Is there a gap in a qubit chain with the moves 001 ↔ 010 and 101 ↔ 110?

Each site of an infinite chain has the states |0⟩, |1⟩, and H = Σhᵢ, where hᵢ acts on 3 consecutive sites as P₁ + P₂ + (1/2)P₃, with orthogonal projectors on
P₁: |001⟩ − |010⟩
P₂: |101⟩ − 2|110⟩
P₃: the span of |011⟩, |100⟩, |111⟩
Bound Δ, the infimum of the positive spectrum over all finite defects and domain walls between zero-energy states.

All bounds are rounded outwards (lower ones down, upper ones up). The percentage width comes from the printed bounds, as does the percentage after “at least”, which is rounded down.

The moves conserve the count N(1). Up to period 3, the repeating pattern on which no term acts is 0.

Upper bounds. H maps a finite defect in such patterns only to other shapes and positions of it, and any positive level among these is at least Δ (z is the Bloch phase per step, tried at ±1). A search of hundreds of defects for low levels gave this example:
- …000 1 000… only hops, in steps of 1. On it 2H = 3 − z − z⁻¹. At z = 1 this is 1/2.

On 4 sites, h₁+h₂ splits the strings on which it acts into connected classes:
0001 0010 0100: [[1,−1,0], [−1,2,−1], [0,−1,2]]/2, characteristic polynomial 8x³ − 20x² + 12x − 1, eigenvalues 0.0990, 0.777, 1.62
0011 0101 0110 (and 1 more with this spectrum): [[10,−5,0], [−5,7,−4], [0,−4,13]]/10, characteristic polynomial 40x³ − 120x² + 100x − 17, eigenvalues 0.227, 1.16, 1.61
0111 (and 1 more with this spectrum): 1
1000: 1/2
1011 1101 1110: [[7,−4,0], [−4,10,−4], [0,−4,13]]/10, characteristic polynomial (x − 1)(100x² − 200x + 59), eigenvalues (10 − √41)/10, 1, (10 + √41)/10

On 5 sites, h₁+h₂+h₃ has these lowest classes:
00001 00010 00100 01000: [[1,−1,0,0], [−1,2,−1,0], [0,−1,3,−1], [0,0,−1,2]]/2, characteristic polynomial 16x⁴ − 64x³ + 80x² − 34x + 3, eigenvalues 0.118, 0.653, 1.20, 2.03
00011 00101 00110 01001 01010 01100: [[10,−5,0,0,0,0], [−5,12,−4,−5,0,0], [0,−4,18,0,−5,0], [0,−5,0,15,−5,0], [0,0,−5,−5,12,−4], [0,0,0,0,−4,18]]/10, characteristic polynomial 800x⁶ − 6800x⁵ + 22800x⁴ − 38120x³ + 32838x² − 13341x + 1875, eigenvalues 0.283, 0.747, 1.39, 1.68, …
00111 01011 01101 01110: [[15,−5,0,0], [−5,12,−4,0], [0,−4,15,−4], [0,0,−4,18]]/10, characteristic polynomial 200x⁴ − 1200x³ + 2568x² − 2289x + 701, eigenvalues 0.668, 1.30, 1.85, 2.18
10000: 1/2
10001 10010 10100 11000: [[10,−5,0,0], [−5,15,−5,0], [0,−5,12,−4], [0,0,−4,13]]/10, characteristic polynomial (2x − 1)(2x − 3)(10x² − 30x + 19), eigenvalues 1/2, (15 − √35)/10, 3/2, (15 + √35)/10
10011 10101 10110 11001 11010 11100: [[15,−5,0,0,0,0], [−5,9,−4,−4,0,0], [0,−4,15,0,−4,0], [0,−4,0,18,−5,0], [0,0,−4,−5,15,−4], [0,0,0,0,−4,18]]/10, eigenvalues 0.337, 0.979, 1.57, 1.70, …

A short certificate, checked exactly, is M = 0.75{h₁,h₂} + 0.25{h₂,h₃} + {h₁,h₃} + ΣᵢΣ_P aᵢ(P) g(P) Pᵢ ≥ 0, where h = Σg(P) P:
projector | g | a₁, a₂, a₃ | g − Σa
P₁ | 1 | 0.25, 0.35, 0.14 | 0.26
P₂ | 1 | −0.2, 0.9, 0.04 | 0.26
P₃ | 1/2 | 0.01, 0.1, 0.13 | 0.26
The anticommutators have total weight 1 at each distance up to 2, as in H², and farther terms commute and have products ≥ 0. So the translates of M add up to at most H² − 0.26H, and Δ ≥ 0.26.

Lower bounds. Let εₘ be the least nonzero level of m consecutive terms with open ends. Terms more than 2 apart commute, so their products are ≥ 0, and ‖h‖ ≤ 1. Squaring the block and adding its translates, as Knabe did, then gives Δ ≥ (mεₘ − 2²)/(m − 2), which no length below makes positive. More flexibly, a semidefinite program makes Σᵢⱼhᵢhⱼ/(m − |i − j|) − γΣhᵢ/m + Y⊗1 − 1⊗Y ≥ 0 on the block, where Y acts on the excited states of m − 1 terms, within each class of strings that they connect. Over all translates Y cancels and only distant products are missing, so H² ≥ γH and Δ ≥ γ.
m | largest matrix | εₘ ≥ | in the class of | unknowns in Y | γ | seconds
3 | 6 | 0.1179 | 00001 | 27 | 0.499999 | 0.03
4 | 10 | 0.1217 | 000001 | – | not run | <0.01
5 | 20 | 0.1224 | 0000001 | – | not run | <0.01
6 | 35 | 0.1225 | 00000001 | – | not run | 0.02
7 | 70 | 0.1225 | 000000001 | – | not run | 0.03
8 | 126 | 0.1225 | 0000000001 | – | not run | 0.05
9 | 252 | 0.1225 | 00000000001 | – | not run | 0.1

What mattered at m = 3. Each version of that inequality is limited by a worst block state (uncertified), whose products at distance 0, 1, … add up to about the best γ, in units of its energy. With Y = 0 it has 2, 57, 41% of its energy on successive terms, whereas Y forces equal shares.
version | % of its energy in the leading parts of h | products by distance | γ
Y = 0 | P₁: 75, P₃: 25 | 0.875, −1.167, 0.184 | none
full | P₃: 100 | 0.500, ≈0, ≈0 | 0.499999

So 0.499999 ≤ Δ ≤ 1/2, a width of under 0.001% of the upper bound. The level ε₉ ≤ 0.1226, with ≈0, ≈0, ≈0, <1, <1, 2, 9, 49, 40% of its energy on successive terms, lies at least 75% below Δ: the ends put it inside the bulk gap.